Casimir bounds for spins 1/2 and 2 on a polyhedron of 3 triangles, 3 quadrilaterals, 2 pentagons and 1 heptagon

Sites 1, 3…8 have spin s = 1/2; sites 2, 9, 10, 11, 12 have spin s = 2. H = Σ J Sᵢ·Sⱼ over 19 bonds:
J = 4 on 4–11, 5–11, 6–10, 7–9, 8–9
J = 2 on 2–12, 9–10, 10–11
J = 1 on 1–2, 1–3, 1–8, 2–3, 3–4, 4–5, 5–6, 6–7, 7–8, 9–12, 11–12
Bound E₀, the lowest of its 400,000 energies, by splitting H into solvable pieces.

Bounds are rounded outwards (lower ones down, upper ones up). Gaps, the slack and its shares come from the printed numbers.

If H is a sum of pieces, E₀ is at least the sum of their lowest eigenvalues. S(A) sums the spins on the sites A, so S(A)² = Σ s(s+1) + 2Σ Sᵢ·Sⱼ. Two such spins of sizes a and b, coupled to c (written a ⊗ b → c), have S(A)·S(B) = [c(c+1) − a(a+1) − b(b+1)]/2. Images are under (1 3)(4 8)(5 7)(9 11).

Minimizing each bond, E₀ ≥ −2×(1/2)×(2 + 1) − 7×(1/2)×(1/2 + 1) − 3×2×2×(2 + 1) − 5×4×(1/2)×(2 + 1) − 2×2×(2 + 1) = −86.25. That would need S₁₂·S(2,9,11) = −3×6 = −18, below its minimum −14.

A star is a site with some of its neighbours. A linear program shares the couplings among stars:
  S₂·S(1,3,12) ≥ −2×(3 + 1) = −8
  0.5 S₄·S(3,5,11) ≥ −0.5×(1/2)×(3 + 1) = −1; likewise S₈·S(1,7,9)
  2 S₁₀·S(6,9,11) ≥ −2×2×(9/2 + 1) = −22
  S₁₂·S(2,9,11) ≥ −2×(6 + 1) = −14
  0.5 S₁·S(3,8) ≥ −0.5×(1/2)×(1 + 1) = −0.5; likewise S₃·S(1,4)
  0.5 S₅·S(4,11) ≥ −0.5×(1/2)×(5/2 + 1) = −0.875; likewise S₇·S(8,9)
  S₆·S(5,10) ≥ −(1/2)×(5/2 + 1) = −1.75; likewise S₆·S(7,10)
  3.5 S₉·S(7,8) ≥ −3.5×1×(2 + 1) = −10.5; likewise S₁₁·S(4,5)
Pairs in several pieces get their full J: 2×0.5 = 1 on 1–3, 1–8, 4–5; 2×1 = 2 on 2–12; 3.5 + 0.5 = 4 on 4–11, 5–11; 2 + 2×1 = 4 on 6–10 (and pairs equivalent by symmetry). So E₀ ≥ −8 − 2×1 − 22 − 14 − 2×0.5 − 2×0.875 − 2×1.75 − 2×10.5 = −73.25. No weights do better: ⟨Sᵢ·Sⱼ⟩ = −1 on 1–2, 2–3; −0.75 on 1–3; −0.25 on 1–8, 3–4, 4–5, 5–6, 6–7, 7–8; −6 on 2–12; −1.5 on 4–11, 5–11, 6–10, 7–9, 8–9; −4.75 on 9–10, 10–11; −4 on 9–12, 11–12 obeys all such inequalities at this energy. But it makes S(4,5,11)² = 7.5 + 2×(−0.25 − 2×1.5) = 1, below its minimum 2.

Adding triangles:
  2 S₁₀·S(6,9,11) ≥ −2×2×(9/2 + 1) = −22
  0.5 S(1,2,3)² ≥ 0.5×1×2 = 1
  S₄·S(3,11) ≥ −(1/2)×(5/2 + 1) = −1.75; likewise S₈·S(1,9)
  1.5 S(4,5,11)² ≥ 1.5×1×2 = 3; likewise S(7,8,9)²
  S₆·S(5,10) ≥ −(1/2)×(5/2 + 1) = −1.75; likewise S₆·S(7,10)
  S₁₂·S(2,9) ≥ −2×(4 + 1) = −10; likewise S₁₂·S(2,11)
  −2 S₄·S₅ ≥ −2×(1/2)×(1/2) = −0.5; likewise S₇·S₈
  S₅·S₁₁ ≥ −(1/2)×(2 + 1) = −1.5; likewise S₇·S₉
Pairs in several pieces get their full J: 2×1 = 2 on 2–12; 3 − 2 = 1 on 4–5; 3 + 1 = 4 on 4–11, 5–11; 2 + 2×1 = 4 on 6–10 (and pairs equivalent by symmetry). Subtract the squares' s(s+1) terms, 3.5×6 + 7×0.75 = 26.25. So E₀ ≥ −22 + 1 − 2×1.75 + 2×3 − 2×1.75 − 2×10 − 2×0.5 − 2×1.5 − 26.25 = −72.25. Bicliques such as S(5,10)·S(6,11) gain nothing.

Any state's mean energy bounds E₀ from above. A collinear state with 2, 6, 9, 11 down frustrates 1–3, 1–8, 3–4, 4–5, 7–8 and gives −3×8 − 7×4 − 2×1 − 2×0.25 + 5×0.25 = −53.25. In a coupled state Sᵢ acts as gᵢS(A) (projection theorem), with g = 1 at first. Joining A to B adds the energy K times the product S(A)·S(B), where K = Σ J gᵢgⱼ over the bonds between them:
  Align S(1,3,12) to 3: g = 1/6 for s = 1/2 and 2/3 for s = 2, inner bonds 1×0.25 = 0.25.
  Align S(4,5) to 1: g = 1/2, inner bonds 1×0.25 = 0.25.
  Align S(7,8) to 1: g = 1/2, inner bonds 1×0.25 = 0.25.
  S(4,5) with S₁₁, 1 ⊗ 2 → 1: product (2 − 2 − 6)/2 = −3, K = 2×4×(1/2) = 4, energy −12; g scales by (2 − 3)/2 = −1/2 and 3/2.
  S(1,3,12) with S₂, 3 ⊗ 2 → 1: product (2 − 12 − 6)/2 = −8, K = 2×1×(1/6) + 2×(2/3) = 5/3, energy −40/3; g scales by (12 − 8)/2 = 2 and −1.
  S(1,2,3,12) with S₁₀, 1 ⊗ 2 → 3: product (12 − 2 − 6)/2 = 2, K = 0, energy 0; g scales by (2 + 2)/12 = 1/3 and 2/3.
  S(1,2,3,10,12) with S(4,5,11), 3 ⊗ 1 → 2: product (6 − 12 − 2)/2 = −4, K = 1×(−1/4)×(1/9) + 2×(2/3)×(3/2) + 1×(4/9)×(3/2) = 95/36, energy −95/9; g scales by (12 − 4)/6 = 4/3 and −1/3.
  S(1…5,10,11,12) with S₆, 2 ⊗ 1/2 → 3/2: product (3.75 − 6 − 0.75)/2 = −1.5, K = 1×(1/12) + 4×(8/9) = 131/36, energy −131/24; g scales by (6 − 1.5)/3.75 = 6/5 and −1/5.
  S(1…6,10,11,12) with S(7,8), 3/2 ⊗ 1 → 5/2: product (8.75 − 3.75 − 2)/2 = 1.5, K = 1×(8/45)×(1/2) + 1×(−1/5)×(1/2) = −1/90, energy −1/60; g scales by (3.75 + 1.5)/8.75 = 3/5 and 2/5.
  S(1…8,10,11,12) with S₉, 5/2 ⊗ 2 → 1/2: product (0.75 − 8.75 − 6)/2 = −7, K = 2×4×(1/5) + 2×(16/25) + 1×(32/75) = 248/75, energy −1736/75.
So E₀ ≤ 3×0.25 − 12 − 40/3 − 95/9 − 131/24 − 1/60 − 1736/75 < −63.760, with S = 1/2.

method | certified E₀ | relative gap to −66.415
19 bonds | ≥ −86.250 | 30%
+ 62 stars | ≥ −73.250 | 10%
+ 3 triangles | ≥ −72.250 | 8.8%
+ 3 bicliques | ≥ −72.250 | 8.8%
+ mixtures of S(A)², S(B)², S(A)·S(B) on pairs, ≤ 6 connected sites, stars or bicliques (0.7 s) | ≥ −70.642 | 6.4%
SDP, ⟨O†O⟩ ≥ 0 for O linear in the spins (38 moments, <0.1 s) | ≥ −92.457 | 39%
SDP, O quadratic (958 moments, 1 s) | ≥ −66.608 | 0.29%
collinear | ≤ −53.250 | 20%
coupled | ≤ −63.760 | 4.0%
matrix-product state (68 multiplets kept, S = 1/2, 1 s) | ≤ −66.415 | 0

Uncertified ⟨Sᵢ·Sⱼ⟩, averaged over images, in the matrix-product state (coupled state in brackets): −1.27 (−1.33) on 1–2, 0.25 (0.25) on 1–3, 0.15 (0.12) on 1–8, −5.15 (−5.33) on 2–12, 0.25 (0.25) on 4–5, −1.44 (−1.45) on 4–11, −0.24 (−0.14) on 5–6, −1.42 (−1.45) on 5–11, −1.42 (−1.33) on 6–10, −4.51 (−4.24) on 9–10, −3.78 (−2.83) on 9–12. The last split's slack, −66.415 + 72.25 = 5.835, divides among its pieces by how far their means in that state (from unrounded correlations) exceed their minima:
piece | mean | minimum | share with images
S₁₂·S(2,9) | −8.93 | −10 | 37%
2 S₁₀·S(6,9,11) | −20.86 | −22 | 20%
S₄·S(3,11) | −1.29 | −1.75 | 16%
1.5 S(4,5,11)² | 3.41 | 3 | 14%
0.5 S(1,2,3)² | 1.45 | 1 | 8%
S₆·S(5,10) | −1.652 | −1.75 | 3%
S₅·S₁₁ | −1.421 | −1.5 | 3%
−2 S₄·S₅ | −0.499 | −0.5 | <0.5%
Rounding makes the shares total 101%.